Ground-state bootstrap of a Kerr oscillator with two- and four-photon driving

A bosonic mode a has, with no cut-off on the number of quanta,
  H = a†²a² − a†a − 3(a†² + a²) − 0.1(a†⁴ + a⁴).
Bound its lowest eigenvalue E₀ on both sides.

Bounds, including derived ones, are rounded outwards (lower ones down, upper ones up). Widths and growth factors come from the printed numbers, and keep two significant digits.

Means are taken in a ground state, averaged over a → −a and complex conjugation, so they are real. The equation of motion is
  [a, H] = −0.4a†³ + 2a†a² − 6a† − a
For y(m, n) = ⟨a†ᵐaⁿ⟩, stationarity is the recursion
  0.4n y(m + 3, n − 1) + 2(m − n) y(m + 1, n + 1) − 0.4m y(m − 1, n + 3) + 0.6n(n − 1) y(m + 2, n − 2) + 6n y(m + 1, n − 1) + (m − n)(m + n − 2) y(m, n) − 6m y(m − 1, n + 1) − 0.6m(m − 1) y(m − 2, n + 2) + 0.4n(n − 2)(n − 1) y(m + 1, n − 3) + 3n(n − 1) y(m, n − 2) − 3m(m − 1) y(m − 2, n) − 0.4m(m − 2)(m − 1) y(m − 3, n + 1) + 0.1n(n − 3)(n − 2)(n − 1) y(m, n − 4) − 0.1m(m − 3)(m − 2)(m − 1) y(m − 4, n) = 0
Some of its first cases, as ⟨[O, H]⟩ = 0, are
  O = a²: 3.2⟨a†a³⟩ − 1.2⟨a²⟩ − 12⟨a†a⟩ − 6 = 0
  O = a†a³: 0.4⟨a⁶⟩ + 2.8⟨a†²a⁴⟩ + 6⟨a⁴⟩ + 0.4⟨a†a³⟩ − 18⟨a†²a²⟩ − 2.4⟨a²⟩ − 18⟨a†a⟩ = 0
  O = a⁴: 8⟨a†a⁵⟩ − 1.6⟨a†³a³⟩ + 8⟨a⁴⟩ − 24⟨a†a³⟩ − 7.2⟨a†²a²⟩ − 36⟨a²⟩ − 9.6⟨a†a⟩ − 2.4 = 0
  O = a†a⁵: 0.4⟨a⁸⟩ + 8⟨a†²a⁶⟩ − 2⟨a†⁴a⁴⟩ + 6⟨a⁶⟩ + 16⟨a†a⁵⟩ − 30⟨a†²a⁴⟩ − 12⟨a†³a³⟩ − 60⟨a†a³⟩ − 24⟨a†²a²⟩ − 12⟨a†a⟩ = 0
No operator lowers the ground energy, so ⟨O†[H, O]⟩ ≥ 0:
  O = a: 0.4⟨a⁴⟩ − 2⟨a†²a²⟩ + 6⟨a²⟩ + ⟨a†a⟩ ≥ 0
  O = a†: −0.4⟨a⁴⟩ + 2⟨a†²a²⟩ − 6⟨a²⟩ + 3⟨a†a⟩ − 1 ≥ 0
  O = a†a: 1.6⟨a⁴⟩ + 12⟨a²⟩ ≥ 0
  O = a²: 0.8⟨a†a⁵⟩ − 4⟨a†³a³⟩ + 1.2⟨a⁴⟩ + 12⟨a†a³⟩ + 6⟨a²⟩ ≥ 0
  O = a†²: −0.8⟨a†a⁵⟩ + 4⟨a†³a³⟩ − 2.8⟨a⁴⟩ − 12⟨a†a³⟩ + 24⟨a†²a²⟩ − 30⟨a²⟩ + 24⟨a†a⟩ ≥ 0

By themselves, squares O†O with O above degree 2 add nothing, since their leading terms can't cancel. They count in the rows that impose both ⟨O†O⟩ ≥ 0 and ⟨O†[H, O]⟩ ≥ 0. The table has the least and greatest ⟨H⟩ that the constraints allow, for all O up to a degree, from exactly checked semidefinite duals. The width between them is relative to 0.129, the best upper bound's gain over the best coherent state, whose energy is about −15.312.

constraints | free moments | lower | upper | width | seconds
squares only | 5 | −15.485 | none | — | 0.02
both, degree 2 | 6 | −15.485 | −7.071 | 65 | 0.05
both, degree 3 | 8 | −15.483 | −15.420 | 0.49 | 0.07
both, degree 4 | 10 | −15.44117567 | −15.4396 | 0.012 | 0.1
both, degree 5 | 12 | −15.441175060 | −15.44026 | 0.0071 | 0.2
both, degree 6 | 14 | −15.441175060 | −15.4411715 | 2.8×10⁻⁵ | 0.3
both, degree 7 | 16 | −15.441175060 | −15.441175059 | 7.8×10⁻⁹ | 0.5

A trial state with 70 oscillator states gives E₀ ≤ −15.441175059. With constraints left out at degree 4, each bound's distance from the opposite end of the best interval, [−15.441175060, −15.441175059], grows by the factor in brackets:

restriction | lower | upper
O above degree 2 only annihilates | −15.485 (×72000) | −14.296 (×730)
O above degree 2 has at most one creation operator | −15.485 (×72000) | −14.532 (×580)
⟨O†[H, O]⟩ ≥ 0 only to degree 3, stationarity kept | −15.441264 (×150) | −15.4395 (×1.1)
⟨O†O⟩ only to degree 3 | −15.4467 (×9000) | −15.4350 (×3.9)

With ⟨H⟩ at most the trial state's energy, the constraints bound other means, beside uncertified values.

mean of | certified at degree 4 | an optimum with squares only
a†a | [4.34256, 4.34257] | 4.38
a†²a² | [19.44645, 19.44650] | 19.38
a†² + a² | [8.78926, 8.78928] | 8.78

The best coherent state, rounded to a = 2.1, gives E₀ ≤ −15.311. The ratio ⟨a†²a²⟩/⟨a†a⟩² is in [1.0312, 1.0313], so the quanta are bunched. The variance of i(a† − a) is in [0.8958, 0.8959], below the vacuum's 1.